Choosing operators to bound an observable: two C–N π bonds of malononitrile

Malononitrile (C₃H₂N₂, SMILES N#CCC#N, with its heavy atoms numbered from the left). Its heavy atoms lie in the xz plane. Bond lengths in Å: N1–C2 1.14. We keep 4 electrons in 4 localized RHF/6-31G orbitals, and freeze the other 30. Filled in the mean field: 1 = π(N1–C2), 2 = πy(N1–C2). Empty: 3 = π*(N1–C2), 4 = πy*(N1–C2).

Let a_p and b_p remove an up and a down electron from orbital p, and E_pq = a_p†a_q + b_p†b_q. Then H = Σ h_pq E_pq + ½ Σ (pq|rs) (E_pq E_rs − δ_qr E_ps) is defined by these rounded integrals, with h_pq = h_qp and (pq|rs) = (qp|rs) = (rs|pq). Any others are set to zero. That can drop small repulsion integrals, apart from their mean field, which we add to h. With that and the rounding, this H is only a model of the active space. Energies are in millihartree.
h11 = −1983, h22 = −1982, h33 = −1587, h44 = −1576, h13 = −90, h24 = −89
(11|11) = 523, (11|22) = 481, (11|33) = 532, (11|44) = 491, (22|22) = 524, (22|33) = 493, (22|44) = 530, (33|33) = 565, (33|44) = 519, (44|44) = 561
(12|12) = 21, (13|13) = 160, (14|14) = 16, (23|23) = 16, (24|24) = 159, (34|34) = 22
(11|13) = 31, (11|24) = 28, (22|13) = 30, (22|24) = 34, (33|13) = 23, (33|24) = 22, (44|13) = 19, (44|24) = 20
(12|14) = 2, (12|23) = 2, (12|34) = 20, (13|24) = 128, (14|23) = 16

E₀ is the lowest energy of this finite-basis H for 4 electrons with total spin 0. ⟨H⟩ is linear in the moments γ_pq = ⟨E_pq⟩ and Γ(pq|rs) = ⟨E_pq E_rs⟩ − δ_qr γ_ps, the spin-free one- and two-electron reduced density matrices (RDMs). As H is real, we can take the state to be real, with γ_pq = γ_qp and Γ(pq|rs) = Γ(rs|pq) = Γ(qp|sr). Minimizing ⟨H⟩ over all values of the moments that meet a chosen set of necessary conditions is a semidefinite program, and gives a lower bound (the variational 2-RDM method, or bootstrap).

Our operators are the excitations E_pq, the triplet excitations M_pq = √6 b_p†a_q, the singlet pairs S_pq = b_q a_p + b_p a_q, the triplet pairs T_pq = √6 a_q a_p, the hole pairs S† and T†, and c_p = √2 a_p and c†. The square roots only clear fractions. Averaging a state over all directions of its spin leaves γ and Γ unchanged, so we always do so, for trial states too. Then γ and Γ determine the averages of our operators' products. Normal ordering gives
⟨E_pq†E_rs⟩ = δ_pr γ_qs + Γ(qp|rs)
⟨M_pq†M_rs⟩ = 3δ_pr γ_qs − Γ(qp|rs) − 2Γ(qs|rp)
⟨S_pq†S_rs⟩ = Γ(pr|qs) + Γ(ps|qr)
⟨T_pq†T_rs⟩ = Γ(pr|qs) − Γ(ps|qr)
For holes, add 2δ_pq w_rs + 2δ_rs w_pq − δ_ps w_rq − δ_rq w_ps to each Γ(pq|rs), where w = δ − γ.

The N-representability conditions that we impose are:
- Sum rules, two for the number of electrons and one for the total spin: Σ γ_pp = 4, Σ_r Γ(pq|rr) = 3γ_pq and Σ_r Γ(pr|rq) = 0.
- Box bounds: 0 ≤ γ_pp ≤ 2, 0 ≤ Γ(pp|qq) ≤ 4, and any other γ is within ±1 and Γ within ±2.
- ⟨A†A⟩ ≥ 0 for each single operator A above.
- The square O†O has ⟨O†O⟩ ≥ 0 for every real combination O of the operators in a chosen basis, so that their moment matrix ⟨A†B⟩ is positive semidefinite. It has a block for each type of operator, and the constant 1 counts as type E. Complete blocks give the P (S, T), Q (S†, T†) and G (E, M) conditions.

This H is small enough to diagonalize, so we do that first. To make a trial state, we take the main kets of the exact lowest state, and optimize and round their amplitudes. This trial state, which we don't normalize, gives an upper bound. In its kets, pq creates the singlet pair a_p†b_q† + a_q†b_p†, and pp creates a_p†b_p†.
ψ = 100|11 22⟩ − 14|11 44⟩ − 14|22 33⟩ − 6|13 24⟩ + 4|33 44⟩ + 3|12 34⟩ − 2|11 33⟩ − 2|22 44⟩
Its energy is U ≈ −5081.365, and its correlation energy, counted from its first ket, is 80. The orbitals hold 1.94, 1.94, 0.06 and 0.06 electrons. By the gap we mean U minus the lower bound, and by a gain or loss a rise or fall of the lower bound. We also solve with complete blocks beforehand, and use that bound and E₀ to judge our progress and decide when to stop.

We want to bound X = 0.5Γ(44|44) in the lowest state with this number and spin. It is the probability that orbital 4 holds two electrons, and is 0.020 in ψ. That lowest state has ⟨H⟩ ≤ U, so we add that to the conditions, and find the least and the greatest X that they allow. We start from 16 operators, add 4 by a greedy search for the energy's bound, and drop 1 that adds little to it. That gives this basis:
Complete blocks: S†
Block E: E13, E24, E31, E42
Block T†: all but T34†

We first find the interval that complete blocks allow, so that we can stop if ours gets nearly as narrow. At each step we look for single operators or groups of up to three that would rule out the solution at either end, and shortlist them by cheap estimates that use ψ. We try each candidate by solving for both ends again, and keep the one that narrows the interval most per operator. Those that we show or work through are picked afterwards: the winner, the best for each end and for the energy, and a sample that favours the better ones. We give each with the lowest eigenvalue that its block would have at each end's solution, and with what it would gain for the energy's own lower bound. The ends are rounded outwards, and their rises and falls follow from the rounded ends. Choices are made before rounding, and ties or very near ties are broken arbitrarily. Gains, losses and computed bounds follow from the rounded gaps, so a very small gain or loss shows as zero. Moments, matrix entries, weights and other diagnostics are each rounded from unrounded values, so they can disagree in the last digits, or show as zero when small. Numbers are computed in floating point unless they are called proved. Proved bounds are also rounded outwards, and the proof rounds U up. By the minimizer we mean the optimal moments, taken near their analytic centre if they aren't unique.

Step 1. Now 0.0000 ≤ X ≤ 0.1262, and the gap is 42.1. We try 11 candidates, and show 6.
The solution with the greatest X has γ44 = 0.25 (0.06 in ψ) and γ13 = −0.21 (0.00 in ψ; coefficient −180 in ⟨H⟩, counting every term with this moment). For A = T14†, B = T23† and C = T34†,
⟨A†A⟩ = 6 − 3γ11 − 3γ44 + Γ(11|44) − Γ(14|41) = 0.19
⟨A†B⟩ = Γ(12|43) − Γ(13|42) = −0.36, ⟨B†B⟩ = 6 − 3γ22 − 3γ33 + Γ(22|33) − Γ(23|32) = 0.68
⟨A†C⟩ = −3γ13 + Γ(13|44) − Γ(14|43) = 0.84, ⟨B†C⟩ = 3γ24 + Γ(23|34) − Γ(24|33) = 0.26, ⟨C†C⟩ = 6 − 3γ33 − 3γ44 + Γ(33|44) − Γ(34|43) = 5.05
So O = A + 0.5B − 0.2C has ⟨O†O⟩ = −0.19, against 0.28 in ψ.
add | eigenvalue at the least X | at the greatest | rise of the least X | fall of the greatest | gain for the energy
E11 | −0.043 | −0.070 | 0.0000 | 0.0010 | 0.6
E22 | −0.046 | −0.089 | 0.0000 | 0.0014 | 0.5
E44 | −0.14 | −0.26 | 0.0000 | 0.0007 | 0.6
M23, M32 | 0.027 | −0.57 | 0.0000 | 0.0093 | 0.5
M34, M43 | −4.8 | −5.1 | 0.0000 | 0.0462 | 31.0
T34† | −0.0040 | −0.16 | 0.0000 | 0.0006 | 0.0
We keep M34 and M43.

Step 2. Now 0.0000 ≤ X ≤ 0.0800, and the gap is 11.13. We try 19 candidates, and show 9.
The solution with the greatest X has Γ(13|44) = 0.165 (0.00 in ψ; coefficient 38 in ⟨H⟩), γ11 = 1.91, γ33 = 0.088, γ44 = 0.16, Γ(13|13) = −0.36, Γ(13|31) = 0.027 and Γ(44|44) = 0.16. For O = E13 − 0.5 E44 + 0.2 E31,
⟨O†O⟩ = [γ33 + Γ(13|31)] + 0.25[γ44 + Γ(44|44)] + 0.04[γ11 + Γ(13|31)] − 1.2Γ(13|44) + 0.4Γ(13|13) = 0.115 + 0.080 + 0.077 − 0.198 − 0.144 = −0.070, against 0.077 in ψ.
add | at the least | at the greatest | rise | fall | energy
E21, E23 | −0.010 | −0.031 | 0.0000 | 0.0021 | 0.72
E33 | −0.11 | −0.064 | 0.0000 | 0.0006 | 0.60
E44 | −0.18 | −0.086 | 0.0000 | 0.0025 | 1.25
M14 | −0.49 | −0.55 | 0.0000 | 0.0013 | 0.93
M23 | −0.22 | −0.051 | 0.0000 | 0.0000 | 0.11
M32 | 0.035 | −0.00010 | 0.0000 | 0.0000 | 0.04
M41 | −0.039 | −0.040 | 0.0000 | 0.0003 | 0.14
S22, S44 | −0.12 | 0.040 | 0.0010 | 0.0000 | 0.04
T34† | −0.010 | −0.014 | 0.0000 | 0.0003 | 0.40
We keep E44, which counts the electrons in πy*(N1–C2).

Step 3. Now 0.0000 ≤ X ≤ 0.0775, and the gap is 9.88. We try 18 candidates, and show 9.
The solution with the greatest X has Γ(11|24) = −0.416 (0.00 in ψ; coefficient 56 in ⟨H⟩), Γ(24|24) = −0.500 (−0.27 in ψ; coefficient 159 in ⟨H⟩), γ11 = 1.91, γ22 = 1.85, γ44 = 0.155, Γ(11|11) = 1.90 and Γ(24|42) = 0.021. For O = E24 + 0.3 E42 + 0.14 E11,
⟨O†O⟩ = [γ44 + Γ(24|42)] + 0.09[γ22 + Γ(24|42)] + 0.0196[γ11 + Γ(11|11)] + 0.6Γ(24|24) + 0.364Γ(11|24) = 0.176 + 0.168 + 0.075 − 0.300 − 0.151 = −0.032, against 0.17 in ψ.
add | at the least | at the greatest | rise | fall | energy
1 | −0.026 | −0.058 | 0.0000 | 0.0033 | 0.52
1, E33 | −0.069 | −0.15 | 0.0000 | 0.0056 | 1.28
E11 | −0.035 | −0.081 | 0.0000 | 0.0038 | 0.60
E14, E34, E43 | −0.039 | −0.20 | 0.0000 | 0.0035 | 0.69
E22 | −0.032 | −0.085 | 0.0000 | 0.0038 | 0.57
M12 | −0.062 | −0.081 | 0.0000 | 0.0015 | 0.58
S13, S22, S44 | −0.20 | −0.24 | 0.0020 | 0.0007 | 0.15
S22, S44 | −0.12 | 0.035 | 0.0020 | 0.0000 | 0.03
T34† | −0.021 | −0.00043 | 0.0000 | 0.0000 | 0.03
We keep E11, which counts the electrons in π(N1–C2).

Step 4. Now 0.0000 ≤ X ≤ 0.0737, and the gap is 9.28. We try 17 candidates, and show 7.
The solution with the greatest X has Γ(12|43) = −0.131 (−0.06 in ψ; coefficient 40 in ⟨H⟩), γ11 = 1.92, γ33 = 0.084, Γ(12|21) = −1.78 and Γ(34|43) = −0.018. For O = E43 + 0.8 E21,
⟨O†O⟩ = [γ33 + Γ(34|43)] + 0.64[γ11 + Γ(12|21)] + 1.6Γ(12|43) = 0.066 + 0.090 − 0.210 = −0.054, against 0.0050 in ψ.
add | at the least | at the greatest | rise | fall | energy
E14, E34 | −0.016 | −0.10 | 0.0000 | 0.0013 | 0.58
E21, E43 | 0.0008 | −0.033 | 0.0000 | 0.0036 | 0.00
E22 | −0.0029 | −0.022 | 0.0000 | 0.0012 | 0.49
E33 | −0.044 | −0.074 | 0.0000 | 0.0018 | 0.68
M23 | −0.013 | −0.0020 | 0.0000 | 0.0000 | 0.00
S22, S33, S44 | −0.12 | −0.14 | 0.0023 | 0.0030 | 0.68
S22, S44 | −0.11 | 0.045 | 0.0020 | 0.0000 | 0.03
We keep E21 and E43.

Step 5. Now 0.0000 ≤ X ≤ 0.0701, and the gap is 9.28. We try 22 candidates, and show 10.
The solution with the greatest X has Γ(34|34) = −0.066 (0.01 in ψ; coefficient 22 in ⟨H⟩), Γ(12|43) = −0.103 (−0.06 in ψ; coefficient 40 in ⟨H⟩), γ11 = 1.915, γ33 = 0.085, γ44 = 0.14, Γ(12|21) = −1.772, Γ(12|34) = −0.012 and Γ(34|43) = −0.010. For O = E43 + 0.7 E21 + 0.5 E34,
⟨O†O⟩ = [γ33 + Γ(34|43)] + 0.49[γ11 + Γ(12|21)] + 0.25[γ44 + Γ(34|43)] + 1.4Γ(12|43) + Γ(34|34) + 0.7Γ(12|34) = 0.075 + 0.070 + 0.033 − 0.144 − 0.066 − 0.008 = −0.040, against 0.028 in ψ.
add | at the least | at the greatest | rise | fall | energy
E22 | −0.0035 | −0.017 | 0.0000 | 0.0008 | 0.49
E33 | −0.045 | −0.048 | 0.0000 | 0.0011 | 0.68
E34 | 0.0007 | −0.024 | 0.0000 | 0.0024 | 0.00
E41 | 0.0007 | −0.00079 | 0.0000 | 0.0001 | 0.00
M12 | −0.071 | −0.074 | 0.0000 | 0.0017 | 0.83
M13, M31, M44 | −0.014 | −0.14 | 0.0000 | 0.0006 | 0.50
M21 | −0.068 | −0.057 | 0.0000 | 0.0012 | 0.82
M23 | −0.0061 | −0.00041 | 0.0000 | 0.0000 | 0.00
S12, S34 | 0.094 | −0.023 | 0.0000 | 0.0008 | 0.00
S22, S44 | −0.11 | 0.056 | 0.0020 | 0.0000 | 0.20
We keep E34, which moves an electron from πy*(N1–C2) to π*(N1–C2).

Step 6. Now 0.0000 ≤ X ≤ 0.0677, and the gap is 9.28. We try 20 candidates, and show 10.
The solution with the greatest X has Γ(14|34) = 0.101 (0.00 in ψ; coefficient 0 in ⟨H⟩), Γ(13|33) = 0.05 (0.00 in ψ; coefficient 46 in ⟨H⟩), Γ(11|33) = 0.02, Γ(13|31) = 0.02, Γ(33|33) = 0.07, Γ(34|34) = −0.02 and Γ(44|44) = 0.14. For O = S13 − 0.6 S44 − 0.4 S33,
⟨O†O⟩ = [Γ(11|33) + Γ(13|31)] + 0.72Γ(44|44) + 0.32Γ(33|33) − 2.4Γ(14|34) − 1.6Γ(13|33) + 0.96Γ(34|34) = 0.040 + 0.101 + 0.022 − 0.242 − 0.080 − 0.019 = −0.178, against 0.10 in ψ.
add | at the least | at the greatest | rise | fall | energy
1 | −0.0089 | −0.016 | 0.0000 | 0.0008 | 0.63
E12 | 0.0007 | −0.011 | 0.0000 | 0.0002 | 0.00
E14 | −0.022 | −0.094 | 0.0000 | 0.0008 | 0.63
E32 | 0.0007 | −0.00011 | 0.0000 | 0.0000 | 0.00
S22, S44 | −0.11 | 0.060 | 0.0024 | 0.0000 | 0.64
E33 | −0.046 | −0.044 | 0.0000 | 0.0012 | 0.68
M12, M14 | −0.12 | −0.20 | 0.0000 | 0.0004 | 1.35
M21 | −0.063 | 0.018 | 0.0000 | 0.0000 | 0.85
S13, S33, S44 | −0.065 | −0.12 | 0.0000 | 0.0003 | 0.31
S13, S44 | −0.041 | −0.084 | 0.0000 | 0.0001 | 0.01
We keep S22 and S44.

Step 7. Now 0.0024 ≤ X ≤ 0.0677, and the gap is 8.64. We try 21 candidates, and show 7.
The solution with the greatest X has Γ(24|24) = −0.44 (−0.27 in ψ; coefficient 159 in ⟨H⟩) and Γ(24|33) = 0.05 (0.00 in ψ; coefficient 44 in ⟨H⟩). For A = E24, B = E33, C = E42 and D = E31,
⟨A†A⟩ = γ44 + Γ(24|42) = 0.141
⟨A†B⟩ = Γ(24|33) = 0.051, ⟨B†B⟩ = γ33 + Γ(33|33) = 0.16
⟨A†C⟩ = Γ(24|24) = −0.438, ⟨B†C⟩ = Γ(24|33) = 0.05, ⟨C†C⟩ = γ22 + Γ(24|42) = 1.87
⟨A†D⟩ = Γ(13|24) = −0.297, ⟨B†D⟩ = γ13 + Γ(13|33) = 0.06, ⟨C†D⟩ = Γ(13|42) = 0.11, ⟨D†D⟩ = γ11 + Γ(13|31) = 1.93
So O = A − 0.4B + 0.2C + 0.15D has ⟨O†O⟩ = −0.029, against 0.029 in ψ.
add | at the least | at the greatest | rise | fall | energy
1 | −0.014 | −0.016 | 0.0003 | 0.0008 | 0.58
E33 | −0.055 | −0.044 | 0.0004 | 0.0012 | 0.64
E41 | −0.00012 | −0.00015 | 0.0000 | 0.0000 | 0.01
M12 | −0.043 | −0.0026 | 0.0008 | 0.0000 | 0.32
M21 | −0.068 | 0.018 | 0.0006 | 0.0000 | 0.32
S11 | −0.0080 | 0.055 | 0.0003 | 0.0000 | 0.14
S11, S13, S33 | −0.16 | −0.25 | 0.0014 | 0.0024 | 1.32
We keep E33, which counts the electrons in π*(N1–C2).

Step 8. Now 0.0028 ≤ X ≤ 0.0665, and the gap is 8.00. We try 22 candidates, and show 9.
The solution with the least X has Γ(33|44) = 0.062 (0.030 in ψ) and γ44 = 0.046 (0.064 in ψ). For A = M34 and B = M12,
⟨A†A⟩ = 3γ44 − 2Γ(33|44) − Γ(34|43) = 0
⟨A†B⟩ = −Γ(12|43) − 2Γ(13|42) = −0.069, ⟨B†B⟩ = 3γ22 − 2Γ(11|22) − Γ(12|21) = 0.10
So O = A + 0.5B has ⟨O†O⟩ = −0.044, against 0.071 in ψ.
add | at the least | at the greatest | rise | fall | energy
E23 | −0.051 | −0.034 | 0.0000 | 0.0002 | 0.06
E41 | −0.000055 | −0.00012 | 0.0000 | 0.0000 | 0.01
M11, M22, M44 | 0 | −0.077 | 0.0000 | 0.0073 | 0.14
M11, M44 | 0 | −0.055 | 0.0000 | 0.0065 | 0.00
M12 | −0.047 | −0.0088 | 0.0009 | 0.0000 | 0.33
M33, M44 | 0 | −0.050 | 0.0000 | 0.0029 | 0.14
S11, S24, S33 | −0.15 | −0.14 | 0.0011 | 0.0018 | 0.80
S11, S33 | −0.064 | −0.11 | 0.0011 | 0.0017 | 0.78
T34† | −0.00045 | 0 | 0.0000 | 0.0000 | 0.00
We keep M11 and M44.

Step 9. Now 0.0028 ≤ X ≤ 0.0600, and the gap is 8.00. We try 24 candidates, and show 8.
The solution with the greatest X has Γ(23|23) = −0.18 (−0.04 in ψ; coefficient 16 in ⟨H⟩), Γ(24|24) = −0.43 (−0.27 in ψ; coefficient 159 in ⟨H⟩), Γ(34|34) = −0.018 (0.010 in ψ; coefficient 22 in ⟨H⟩), Γ(11|11) = 1.90, Γ(12|12) = 0.04, Γ(13|13) = −0.30, Γ(14|14) = −0.06, Γ(22|22) = 1.86, Γ(33|33) = 0.071 and Γ(44|44) = 0.120. For O = S33 + 0.9 S44 + 0.3 S22 + 0.2 S11,
⟨O†O⟩ = 2Γ(33|33) + 1.62Γ(44|44) + 0.18Γ(22|22) + 0.08Γ(11|11) + 3.6Γ(34|34) + 1.2Γ(23|23) + 0.8Γ(13|13) + 1.08Γ(24|24) + 0.72Γ(14|14) + 0.24Γ(12|12) = 0.823 (diagonal) − 1.019 (cross terms) = −0.196, against 0.10 in ψ.
add | at the least | at the greatest | rise | fall | energy
E22 | −0.022 | −0.014 | 0.0009 | 0.0002 | 0.37
M12 | −0.047 | −0.026 | 0.0009 | 0.0003 | 0.36
M22 | 0 | −0.017 | 0.0000 | 0.0008 | 0.14
M42 | 0 | −0.00070 | 0.0000 | 0.0001 | 0.00
S11 | −0.0077 | 0.039 | 0.0004 | 0.0000 | 0.13
S11, S33 | −0.064 | −0.10 | 0.0011 | 0.0014 | 0.78
S13 | −0.027 | 0.0026 | 0.0000 | 0.0000 | 0.02
S13, S24, S33 | −0.12 | −0.11 | 0.0001 | 0.0006 | 0.38
We keep S11 and S33.

Step 10. Now 0.0039 ≤ X ≤ 0.0586, and the gap is 7.22. We try 23 candidates, and show 8.
The solution with the greatest X has Γ(12|43) = −0.086 (−0.063 in ψ; coefficient 40 in ⟨H⟩) and Γ(34|43) = −0.019 (0.000 in ψ; coefficient 22 in ⟨H⟩). For A = E43, B = E21 and C = E32,
⟨A†A⟩ = γ33 + Γ(34|43) = 0.0580
⟨A†B⟩ = Γ(12|43) = −0.0860, ⟨B†B⟩ = γ11 + Γ(12|21) = 0.1277
⟨A†C⟩ = Γ(23|43) = 0.055, ⟨B†C⟩ = Γ(12|32) = 0.001, ⟨C†C⟩ = γ22 + Γ(23|32) = 1.80
So O = A + 0.7B − 0.03C has ⟨O†O⟩ = −0.0015, against 0.010 in ψ.
add | at the least | at the greatest | rise | fall | energy
E12 | −0.013 | −0.0014 | 0.0004 | 0.0000 | 0.03
E14, E23 | −0.037 | −0.037 | 0.0018 | 0.0009 | 1.27
E32 | −0.00024 | −0.0012 | 0.0000 | 0.0000 | 0.01
M12 | −0.026 | −0.010 | 0.0007 | 0.0000 | 0.01
M21 | −0.063 | 0 | 0.0010 | 0.0000 | 0.01
M22 | 0.018 | −0.017 | 0.0000 | 0.0009 | 0.00
M24 | 0.023 | −0.00018 | 0.0000 | 0.0000 | 0.00
S24 | −0.052 | −0.065 | 0.0000 | 0.0001 | 0.02
We keep E14 and E23.

Step 11. Now 0.0057 ≤ X ≤ 0.0577, and the gap is 5.95. We try 21 candidates, and show 6.
The solution with the greatest X has Γ(14|23) = −0.11 (0.06 in ψ; coefficient 32 in ⟨H⟩), Γ(34|43) = −0.023 (0.000 in ψ; coefficient 22 in ⟨H⟩), Γ(11|22) = 3.69, Γ(12|21) = −1.80, Γ(13|24) = −0.31 and Γ(33|44) = 0.072. For O = S34 + 0.2 S12,
⟨O†O⟩ = [Γ(33|44) + Γ(34|43)] + 0.04[Γ(11|22) + Γ(12|21)] + 0.4[Γ(13|24) + Γ(14|23)] = 0.049 + 0.076 − 0.168 = −0.043, against 0.012 in ψ.
add | at the least | at the greatest | rise | fall | energy
E12 | −0.0013 | −0.0054 | 0.0000 | 0.0001 | 0.43
E32, E41 | −0.0019 | −0.022 | 0.0002 | 0.0016 | 0.48
M12 | −0.026 | −0.028 | 0.0006 | 0.0006 | 0.31
M21 | −0.026 | 0 | 0.0005 | 0.0000 | 0.31
M42 | 0.019 | −0.00029 | 0.0000 | 0.0000 | 0.00
S12, S34 | 0 | −0.040 | 0.0000 | 0.0034 | 0.00
We keep S12 and S34.

Step 12. Now 0.0057 ≤ X ≤ 0.0543, and the gap is 5.95. We try 20 candidates, and show 11.
The solution with the greatest X has Γ(14|41) = −0.11 (−0.06 in ψ; coefficient 16 in ⟨H⟩) and Γ(14|23) = −0.10 (0.06 in ψ; coefficient 32 in ⟨H⟩). For A = E14, B = E23 and C = E32,
⟨A†A⟩ = γ44 + Γ(14|41) = 0.014
⟨A†B⟩ = Γ(14|32) = −0.013, ⟨B†B⟩ = γ33 + Γ(23|32) = 0.013
⟨A†C⟩ = Γ(14|23) = −0.10, ⟨B†C⟩ = Γ(23|23) = −0.08, ⟨C†C⟩ = γ22 + Γ(23|32) = 1.81
So O = A + B + 0.1C has ⟨O†O⟩ = −0.017, against 0.029 in ψ.
add | at the least | at the greatest | rise | fall | energy
1 | −0.0037 | −0.0020 | 0.0005 | 0.0003 | 0.21
E12 | −0.0013 | −0.011 | 0.0000 | 0.0004 | 0.43
E22 | −0.018 | −0.0085 | 0.0005 | 0.0003 | 0.21
E32 | −0.0019 | −0.0091 | 0.0002 | 0.0009 | 0.32
E41 | −0.000045 | −0.0070 | 0.0000 | 0.0009 | 0.32
M12 | −0.026 | −0.010 | 0.0006 | 0.0002 | 0.40
M21 | −0.026 | −0.021 | 0.0005 | 0.0004 | 0.40
M22 | 0.015 | −0.018 | 0.0000 | 0.0003 | 0.12
S13 | −0.000068 | −0.0013 | 0.0000 | 0.0001 | 0.00
S13, S24 | −0.000068 | −0.0088 | 0.0000 | 0.0001 | 0.00
S14, S23 | 0 | −0.0041 | 0.0000 | 0.0001 | 0.00
We keep E32, which moves an electron from πy(N1–C2) to π*(N1–C2).

Step 13. Now 0.0059 ≤ X ≤ 0.0534, and the gap is 5.63. We try 22 candidates, and show 11.
The solution with the greatest X has Γ(44|44) = 0.11 (0.04 in ψ) and Γ(14|41) = −0.10 (−0.06 in ψ; coefficient 16 in ⟨H⟩). For A = M44, B = M33 and C = M11,
⟨A†A⟩ = 3γ44 − 3Γ(44|44) = 0.0424
⟨A†B⟩ = −Γ(33|44) − 2Γ(34|43) = −0.0501, ⟨B†B⟩ = 3γ33 − 3Γ(33|33) = 0.056
⟨A†C⟩ = −Γ(11|44) − 2Γ(14|41) = 0.0468, ⟨B†C⟩ = −Γ(11|33) − 2Γ(13|31) = −0.046, ⟨C†C⟩ = 3γ11 − 3Γ(11|11) = 0.052
So O = A + 0.5B − 0.4C has ⟨O†O⟩ = −0.0044, against 0.078 in ψ.
add | at the least | at the greatest | rise | fall | energy
E12 | 0 | −0.0055 | 0.0000 | 0.0001 | 0.36
E22 | −0.015 | −0.0065 | 0.0006 | 0.0001 | 0.10
E41 | −0.000031 | −0.0057 | 0.0000 | 0.0008 | 0.16
M12, M21 | −0.038 | −0.019 | 0.0009 | 0.0001 | 0.38
M21 | −0.022 | −0.0066 | 0.0004 | 0.0000 | 0.18
M22 | 0.016 | −0.0036 | 0.0000 | 0.0000 | 0.00
M24, M31, M42 | 0.0093 | −0.017 | 0.0000 | 0.0004 | 0.28
M33 | 0.016 | −0.0034 | 0.0000 | 0.0000 | 0.00
S14 | 0 | −0.00074 | 0.0000 | 0.0000 | 0.00
S24 | −0.000047 | −0.00043 | 0.0000 | 0.0000 | 0.00
T12, T14, T23 | −0.000024 | 0.0003 | 0.0000 | 0.0000 | 0.00
We keep E41, which moves an electron from π(N1–C2) to πy*(N1–C2).

Step 14. Now 0.0059 ≤ X ≤ 0.0526, and the gap is 5.47. We try 22 candidates, and show 8.
The solution with the least X has γ33 = 0.0677 (0.064 in ψ), Γ(11|11) = 1.903 (1.912 in ψ), Γ(11|33) = 0.0209 (0.025 in ψ), γ11 = 1.9323 and Γ(33|33) = 0.039. For O = E33 + 0.96 E11 − 1.9,
⟨O†O⟩ = [γ33 + Γ(33|33)] + 0.9216[γ11 + Γ(11|11)] + 3.61 + 1.92Γ(11|33) − 3.8γ33 − 3.648γ11 = 0.1067 + 3.5346 + 3.6100 + 0.0401 − 0.2573 − 7.0490 = −0.0149, against 0.0035 in ψ.
add | at the least | at the greatest | rise | fall | energy
1 | −0.0032 | −0.0012 | 0.0009 | 0.0000 | 0.05
E12 | 0 | −0.0021 | 0.0000 | 0.0000 | 0.28
M12 | −0.023 | 0 | 0.0007 | 0.0000 | 0.10
M12, M21 | −0.039 | 0 | 0.0009 | 0.0000 | 0.28
M13, M31 | 0.025 | −0.014 | 0.0000 | 0.0001 | 0.00
M13, M31, M42 | 0.010 | −0.027 | 0.0000 | 0.0009 | 0.37
M24, M42 | 0.026 | −0.0092 | 0.0000 | 0.0001 | 0.00
T34† | −0.000034 | 0 | 0.0000 | 0.0000 | 0.00
We keep the constant.

Step 15. Now 0.0068 ≤ X ≤ 0.0526, and the gap is 5.42. We try 21 candidates, and show 8.
The solution with the greatest X has Γ(13|13) = −0.33 (−0.27 in ψ; coefficient 160 in ⟨H⟩) and Γ(14|23) = −0.05 (0.06 in ψ; coefficient 32 in ⟨H⟩). For A = M13, B = M31 and C = M42,
⟨A†A⟩ = 3γ33 − 2Γ(11|33) − Γ(13|31) = 0.175
⟨A†B⟩ = −3Γ(13|13) = 0.992, ⟨B†B⟩ = 3γ11 − 2Γ(11|33) − Γ(13|31) = 5.73
⟨A†C⟩ = −Γ(13|24) − 2Γ(14|23) = 0.37, ⟨B†C⟩ = −2Γ(12|43) − Γ(13|42) = 0.04, ⟨C†C⟩ = 3γ22 − 2Γ(22|44) − Γ(24|42) = 5.61
So O = A − 0.17B − 0.07C has ⟨O†O⟩ = −0.020, against 0.016 in ψ.
add | at the least | at the greatest | rise | fall | energy
E12 | −0.00027 | −0.0020 | 0.0000 | 0.0000 | 0.23
M12 | −0.0070 | 0 | 0.0003 | 0.0000 | 0.05
M12, M21 | −0.019 | 0 | 0.0006 | 0.0000 | 0.23
M13, M24, M31 | 0.0067 | −0.022 | 0.0000 | 0.0002 | 0.01
M13, M31, M42 | 0.0006 | −0.032 | 0.0000 | 0.0016 | 0.57
M33 | 0.0072 | −0.0027 | 0.0000 | 0.0002 | 0.00
S13, S24 | −0.00014 | −0.013 | 0.0000 | 0.0001 | 0.01
S24 | −0.000086 | −0.0094 | 0.0000 | 0.0001 | 0.01
We keep M13, M31 and M42.

We have added 24 operators. We stop here to keep the program small. A greedy search for the energy's bound, in which we allow larger groups, would have added the constant, E12, E14, E21, E22, E23, E32, E33, E34, E41, E43, E44, M13, M21, M24, M31, M34, M42, M43, S11, S22, S33 and S44 instead. It takes one more step, which we undo because it gains less per operator than this search's threshold for a last step, about 1.4% of the gap. For X the threshold was 0.4% of the interval's width, so the comparison isn't on equal terms.
basis | least X | greatest X | energy's gap
chosen for X | 0.006 | 0.051 | 4.85
chosen for the energy | 0.007 | 0.050 | 2.715
complete | 0.007 | 0.044 | 2.678

For a proof, we bound H + fX from below with our basis, where 1/|f| is about the multiplier of the energy condition at each end. The certificates, rounded to rational numbers and verified in exact arithmetic, prove that in every state with this number and spin:
⟨H⟩ + 770X ≥ −5076.1, so ⟨H⟩ ≤ −5081.3 gives X ≥ 0.006.
⟨H⟩ − 300X ≥ −5096.7, so ⟨H⟩ ≤ −5081.3 gives X ≤ 0.052.
So we have proved 0.006 ≤ X ≤ 0.052 in the lowest state of this H with this number and spin. The exact state from our earlier diagonalization has X ≈ 0.019.